Blume–Emery–Griffiths model on the pyrochlore lattice, with J₁, J₂, J₃′, K₁, h and D

The infinite pyrochlore lattice has sites (0,0,0), (1,1,0), (1,0,1), (0,1,1), repeated with periods (2,2,0), (2,0,2) and (0,2,2), with metric R² = x² + y² + z². Each site has a spin S = 0 or ±1, and H = Σ J SᵢSⱼ + Σ K Sᵢ²Sⱼ² + Σ D Sᵢ² − Σ h Sᵢ, counting each pair once, with couplings labelled by symmetry class.

class | R² | example | pairs per site
1 | 2 | (0,0,0) to (1,1,0) | 3
2 | 6 | (0,0,0) to (2,−1,1) | 6
3′ | 8 | (0,0,0) to (2,2,0), a site at its midpoint | 3

Bound the ground-state energy per site, E₀, for (J₁, J₂, J₃′, K₁, h, D) = (6, −1, 1, 3, 10, 12), (12, 8, 3, 2, 90, 27), (−20, 3, 2, 12, 36, 47) and (3, 2, 2, 2, 32, 2).

With spatial averages M = ⟨S⟩, Q = ⟨S²⟩, C = ⟨SᵢSⱼ⟩ and X = ⟨Sᵢ²Sⱼ²⟩, the energy per site is E = 3J₁C₁ + 6J₂C₂ + 3J₃′C₃′ + 3K₁X₁ − hM + DQ. An inequality that holds in every state of a small cluster can be averaged over all the cluster's symmetry images. That makes it a linear constraint on these moments in any configuration, periodic or not. Below, a, b, c, … are the values on a cluster's sites, in order, and brackets give the classes of their pairs. Each step adds a constraint that the last optimum violates, and minimizes E again. The steps were picked from a wider search, with the final certificate known.

For (6, −1, 1, 3, 10, 12), E = −10M + 12Q + 18C₁ − 6C₂ + 3C₃′ + 9X₁. Term by term, E ≥ −37 at the moments (M, Q, C₁, C₂, C₃′, X₁) = (1, 0, −1, 1, −1, 0).
On the site a (0,0,0), the integer N = a has ⟨N⟩ = M and ⟨N²⟩ = Q, so N(N−1) ≥ 0 gives L₁ = −M + Q ≥ 0. It was −1 at the last optimum; now linear programming gives E ≥ −27 at (0, 0, −1, 1, −1, 0).
On (0,0,0), (1,1,0) [in class 1], (a+b)(a+b−1) ≥ 0 gives L₂ = −M + Q + C₁ ≥ 0. It was −1; now E ≥ −17 at (−1, 0, −1, 1, −1, 0).
On (0,0,0), (2,−1,1) [in class 2], (b−a)(b−a−1) ≥ 0 gives L₃ = Q − C₂ ≥ 0. It was −1; now E ≥ −15 at (0, 1, −1, 1, −1, 0).
On the sites of L₂, ab + a²b² ≥ 0 in all 3² states, so L₄ = C₁ + X₁ ≥ 0. It was −1; now E ≥ −7 at (1, 1, 0, 1, −1, 0).
On (0,0,0), (2,2,0) [in class 3′], (a+b)(a+b−1) ≥ 0 gives L₅ = −M + Q + C₃′ ≥ 0. It was −1; now E ≥ −6 at (0, 1, −1, 1, −1, 1).
On the triangle a (0,0,0), b (1,1,0), c (2,−1,1) [ab in class 1; ac, bc in 2], (a+b−c)(a+b−c−1) ≥ 0 gives L₆ = −M + 3Q + 2C₁ − 4C₂ ≥ 0. It was −3; now E ≥ −3/2 at (0, 1, −1, 1/4, −1, 1).
On (0,0,0), (1,1,0), (1,0,1) [all pairs in class 1], (a+b+c)(a+b+c−1) ≥ 0 gives L₇ = −M + Q + 2C₁ ≥ 0. It was −1; now E ≥ −1 at (1, 1, 0, 1/2, 0, 0).
On the sites of L₅, −a − b + ab ≥ −1 in all 3² states, so L₈ = 1 − 2M + C₃′ ≥ 0. It was −1; now E ≥ −1/2 at (1/2, 1/2, 0, 1/4, 0, 0).
On the regular tetrahedron a (0,0,0), b (1,1,0), c (1,0,1), d (0,1,1) [all pairs in class 1], N = a+b+c+d has ⟨N⟩ = 4M and ⟨N²⟩ = 4Q + 12C₁, so (N−1)(N−2) ≥ 0 gives L₉ = 1 − 6M + 2Q + 6C₁ ≥ 0. It was −1; now E ≥ −1/4 at (1/4, 1/4, 0, 1/8, 0, 0).
The certificate is E + 1/4 = (7/4)L₁ + 9L₄ + 3L₅ + (3/2)L₆ + (9/4)L₇ + (1/4)L₉, in which no term is negative. From above, a search of periodic cells suggests S = +1 at (0,0,0), (2,3,1), (3,1,2), (1,2,3); otherwise S = 0, with periods (4,0,0), (0,4,0), (0,0,4) (16-site cell). Per cell SᵢSⱼ sums to 0 over 48, 12 over 96 and 0 over 48 pairs, which matches the optimum, so E₀ = −1/4.
Relative to the ordering energy (a uniformly random configuration’s energy minus this one’s), 12 + 1/4 = 49/4, the gap went 300%, 218%, 137%, 120%, 55%, 47%, 10%, 6.1%, 2.0%, 0, and dropping one constraint reopens it to 22% (L₄), 22% (L₅), 10% (L₆), 4.1% (L₇) or 2.0% (L₉). Dropping just L₁ costs nothing. For general couplings the multipliers are (9J₂ + 6K₁ + h + 3D − 6J₁ − 12J₃′)/4 on L₁, 3K₁ on L₄, 3J₃′ on L₅, −3J₂/2 on L₆, (6J₁ + 15J₂ − 6K₁ − 3h + 3D)/4 on L₇ and (h − 3J₂ − D)/4 on L₉. Varying h alone, the proof holds for 9 ≤ h ≤ 13. Below 9 the structure is beaten by S = 0 everywhere, with moments (0, 0, 0, 0, 0, 0).

For (12, 8, 3, 2, 90, 27), E = −90M + 27Q + 36C₁ + 48C₂ + 9C₃′ + 6X₁. With L₁ to L₉, E ≥ −84 at (1, 1, 1/2, −1, 1, 0).
On the sites of L₃, (a+b)(a+b−1) ≥ 0 gives L₁₀ = −M + Q + C₂ ≥ 0. It was −1; now E ≥ −45 at (0, 1, −1/2, −1, −1, 1/2).
On the sites of L₂, −a² − b² + a²b² ≥ −1 in all 3² states, so L₁₁ = 1 − 2Q + X₁ ≥ 0. It was −1/2; now E ≥ −42 at (0, 1, −1/2, −1, −1, 1).
On (2,2,0), (1,0,1), (3,1,2) [all pairs in class 2], (a+b+c−1)(a+b+c−2) ≥ 0 gives L₁₂ = 2 − 9M + 3Q + 6C₂ ≥ 0. It was −1; now E ≥ −34 at (0, 1, −1/2, −5/6, −1, 1).
On a (2,1,−1), b (1,2,−1), c (0,0,0), d (1,1,0), e (2,2,0), f (1,0,1), g (0,1,1) [ab, ad, ae, bd, be, cd, cf, cg, de, df, dg, fg in 1; ac, af, bc, bg, ef, eg in 2; ag, bf, ce in 3′], N = a+b+c+d+e+f+g has ⟨N⟩ = 7M and ⟨N²⟩ = 7Q + 24C₁ + 12C₂ + 6C₃′, so (N−2)(N−3) ≥ 0 gives L₁₃ = 6 − 35M + 7Q + 24C₁ + 12C₂ + 6C₃′ ≥ 0. It was −15; now E ≥ −17 at (1/6, 1/2, 0, −1/3, 1/18, 0).
On a (2,1,−1), b (2,−2,0), c (3,−1,0), d (0,0,0), e (1,1,0), f (1,0,1), g (2,0,2) [ae, bc, de, df, ef, fg in 1; ac, ad, af, bf, cf, cg, eg in 2; bd, ce in a further class 3, with R² = 8; bg, dg in 3′; ab, ag, be, cd in a further class 4, with R² = 10], N = 2a+b+c+d−e+2f−g has ⟨N⟩ = 5M and ⟨N²⟩ = 13Q − 8C₁ + 24C₂ − 4C₃′, so (N−1)(N−2) ≥ 0 gives L₁₄ = 2 − 15M + 13Q − 8C₁ + 24C₂ − 4C₃′ ≥ 0. It was −20/9; now E ≥ −259/16 at (11/40, 1/2, 47/320, −41/240, −9/40, 0).
On the sites of L₂, −ab + a²b² ≥ 0 in all 3² states, so L₁₅ = −C₁ + X₁ ≥ 0. It was −47/320; now E ≥ −46/3 at (1/3, 1/3, 1/9, 0, 1/9, 1/9).
The certificate is E + 46/3 = (1/2)L₁₀ + (11/12)L₁₂ + 2L₁₃ + (3/4)L₁₄ + 6L₁₅. Take S = +1 where z ≡ 0 mod 3; otherwise S = 0 (12-site cell). Per cell SᵢSⱼ sums to 4 over 36, 0 over 72 and 4 over 36 pairs, which matches the optimum, so E₀ = −46/3.
Relative to the ordering energy, 62/3 + 46/3 = 36, the gap went 191%, 82%, 74%, 52%, 4.6%, 2.4%, 0, and dropping one constraint reopens it to 0.019% (L₁₀), 2.7% (L₁₂), 52% (L₁₃), 4.6% (L₁₄) or 2.4% (L₁₅). The simpler choice of S = +1 at (1,1,0), (0,1,1), (0,5,1); otherwise S = 0, with periods (2,0,2), (0,2,2), (2,2,−4) (8-site cell) has moments (3/8, 3/8, 1/12, 1/12, 1/4, 1/12), so the certificate's nonzero terms are L₁₀ = 1/12, L₁₂ = 1/4 and L₁₄ = 19/12, and it lies (1/2)·(1/12) + (11/12)·(1/4) + (3/4)·(19/12) = 35/24 above the lower bound.

For (−20, 3, 2, 12, 36, 47), E = −36M + 47Q − 60C₁ + 18C₂ + 6C₃′ + 36X₁. With L₁ to L₁₅, E ≥ −177/11 at (3/11, 3/11, 1, 3/11, 0, 1).
On the sites of L₂, (a−b)(a−b−1) ≥ 0 gives L₁₆ = Q − C₁ ≥ 0. It was −8/11; now E ≥ −27/7 at (3/7, 3/7, 3/7, 2/21, 0, 3/7).
On (−1,−1,0), (0,0,0), (1,0,1) [ab, bc in 1; ac in 2], (a−b+c)(a−b+c−1) ≥ 0 gives L₁₇ = −M + 3Q − 4C₁ + 2C₂ ≥ 0. It was −2/3; now E ≥ −1/3 at (1/3, 1/3, 1/6, 0, 0, 1/6).
On the sites of L₁₃, N = a+b+c−2d+e+f+g has ⟨N⟩ = 4M and ⟨N²⟩ = 10Q − 12C₁ + 12C₂ + 6C₃′, so (N−1)(N−2) ≥ 0 gives L₁₈ = 1 − 6M + 5Q − 6C₁ + 6C₂ + 3C₃′ ≥ 0. It was −1/3; now E ≥ −1/4 at (1/4, 1/4, 1/8, 0, 0, 1/8).
The certificate is E + 1/4 = (147/8)L₁ + (21/4)L₅ + (21/4)L₁₀ + 36L₁₅ + (45/8)L₁₇ + (1/4)L₁₈. Take S = +1 at (0,0,0), (1,1,0), (1,0,1), (0,1,1); otherwise S = 0, with periods (4,0,0), (0,4,0), (0,0,4) (16-site cell). Per cell SᵢSⱼ sums to 6 over 48, 0 over 96 and 0 over 48 pairs, which matches the optimum, so E₀ = −1/4.
Relative to the ordering energy, 142/3 + 1/4 = 571/12, the gap went 33%, 7.6%, 0.18%, 0, and dropping one constraint reopens it to 6.3% (L₁), 3.7% (L₅), 0.61% (L₁₀), 32% (L₁₅), 3.4% (L₁₇) or 0.18% (L₁₈). As C₃′ = −L₁ + L₅, any configuration within ε of E₀ has −(8/147)ε ≤ C₃′ ≤ (4/21)ε.

For (3, 2, 2, 2, 32, 2), E = −32M + 2Q + 9C₁ + 12C₂ + 6C₃′ + 6X₁. With L₁ to L₁₈, E ≥ −3847/391 at (182/391, 242/391, 93/391, 65/1173, −27/391, 93/391).
On the octahedron a (2,1,−1), b (1,2,−1), c (0,0,0), d (2,2,0), e (1,0,1), f (0,1,1) [ab, ad, bd, ce, cf, ef in 1; ac, ae, bc, bf, de, df in 2; af, be, cd in 3′], N = a+b+c+d+e+f has ⟨N⟩ = 6M and ⟨N²⟩ = 6Q + 12C₁ + 12C₂ + 6C₃′, so (N−2)(N−3) ≥ 0 gives L₁₉ = 1 − 5M + Q + 2C₁ + 2C₂ + C₃′ ≥ 0. It was −224/1173; now E ≥ −9 at (2/3, 2/3, 1/3, 1/3, 1/3, 1/3).
On a (2,1,−1), b (1,2,−1), c (0,0,0), d (1,1,0), e (2,2,0), f (1,0,1), g (0,1,1), add these lines, whose means follow the arrows:
  2d − 6(a + b + c + e + f + g) → −34M
  −8d² → −8Q
  ab + ae + be + cf + cg + fg − (ad + bd + cd + de + df + dg) → 0, in class 1
  2(ac + af + bc + bg + ef + eg) → 12C₂
  2(ag + bf + ce) → 6C₃′
  3(a²d² + b²d² + c²d² + d²e² + d²f² + d²g²) + a²b² + a²e² + b²e² + c²f² + c²g² + f²g² → 24X₁
Over 3⁷ states the least sum is −12, so L₂₀ = 6 − 17M − 4Q + 6C₂ + 3C₃′ + 12X₁ ≥ 0. It was −1; now E ≥ −43/5 at (11/15, 11/15, 1/3, 2/5, 7/15, 7/15).
On the sites of L₂, (a+b−1)(a+b−2) ≥ 0 gives L₂₁ = 1 − 3M + Q + C₁ ≥ 0. It was −2/15; now E ≥ −419/49 at (101/147, 107/147, 1/3, 1/3, 55/147, 67/147).
On the sites of L₂₀, add:
  3d − 6(a + b + c + e + f + g) → −33M
  −3d² → −3Q
  ab + ae + be + cf + cg + fg − (ad + bd + cd + de + df + dg) → 0, in class 1
  2(ac + af + bc + bg + ef + eg) → 12C₂
  2(ag + bf + ce) → 6C₃′
  a²b² + a²d² + a²e² + b²d² + b²e² + c²d² + c²f² + c²g² + d²e² + d²f² + d²g² + f²g² → 12X₁
Over 3⁷ states the least sum is −12, so L₂₂ = 4 − 11M − Q + 4C₂ + 2C₃′ + 4X₁ ≥ 0. It was −8/21; now E ≥ −2235/266 at (4/7, 88/133, 7/38, 11/57, 176/399, 43/133).
On the sites of L₂₀, add:
  −3d − 6(a + b + c + e + f + g) → −39M
  −3d² → −3Q
  ab + ad + ae + bd + be + cd + cf + cg + de + df + dg + fg → 12C₁
  2(ac + af + bc + bg + ef + eg) → 12C₂
  2(ag + bf + ce) → 6C₃′
  a²b² + a²d² + a²e² + b²d² + b²e² + c²d² + c²f² + c²g² + d²e² + d²f² + d²g² + f²g² → 12X₁
Over 3⁷ states the least sum is −12, so L₂₃ = 4 − 13M − Q + 4C₁ + 4C₂ + 2C₃′ + 4X₁ ≥ 0. It was −54/133; now E ≥ −33/4 at (1/2, 1/2, 1/4, 1/6, 1/6, 1/4).
The certificate is E + 33/4 = (15/4)L₁₉ + (1/4)L₂₀ + (3/8)L₂₂ + (3/8)L₂₃. Take S = +1 at (0,0,0), (1,1,0), (−2,2,0), (−1,3,0), (1,0,1), (0,1,1), (3,2,1), (2,3,1), (0,−2,2), (−2,0,2), (3,1,2), (1,3,2), (0,−1,3), (−1,0,3), (2,1,3), (1,2,3); otherwise S = 0, with periods (4,4,0), (4,0,4), (0,4,4) (32-site cell). Per cell SᵢSⱼ sums to 24 over 96, 48 over 192 and 0 over 96 pairs, and the moments are (1/2, 1/2, 1/4, 1/4, 0, 1/4), so E₀ = −33/4.
Relative to the ordering energy, 4 + 33/4 = 49/4, the gap went 13%, 6.1%, 2.9%, 2.5%, 1.2%, 0, and dropping one constraint reopens it to 4.6% (L₁₉), 1.5% (L₂₀), 0.95% (L₂₂) or 1.2% (L₂₃). The simpler choice of S = +1 at (0,0,0), (1,1,0), (0,4,0), (0,1,1), (3,2,1), (2,3,1), (1,3,2), (1,2,3); otherwise S = 0, with periods (2,0,2), (2,4,−2), (−2,4,2) (16-site cell) has moments (1/2, 1/2, 5/24, 7/24, 1/12, 5/24), so the certificate's nonzero terms are L₁₉ = 1/12 and L₂₂ = 1/6, and it lies (15/4)·(1/12) + (3/8)·(1/6) = 3/8 above the lower bound.

The searches whose results were kept took 1 s.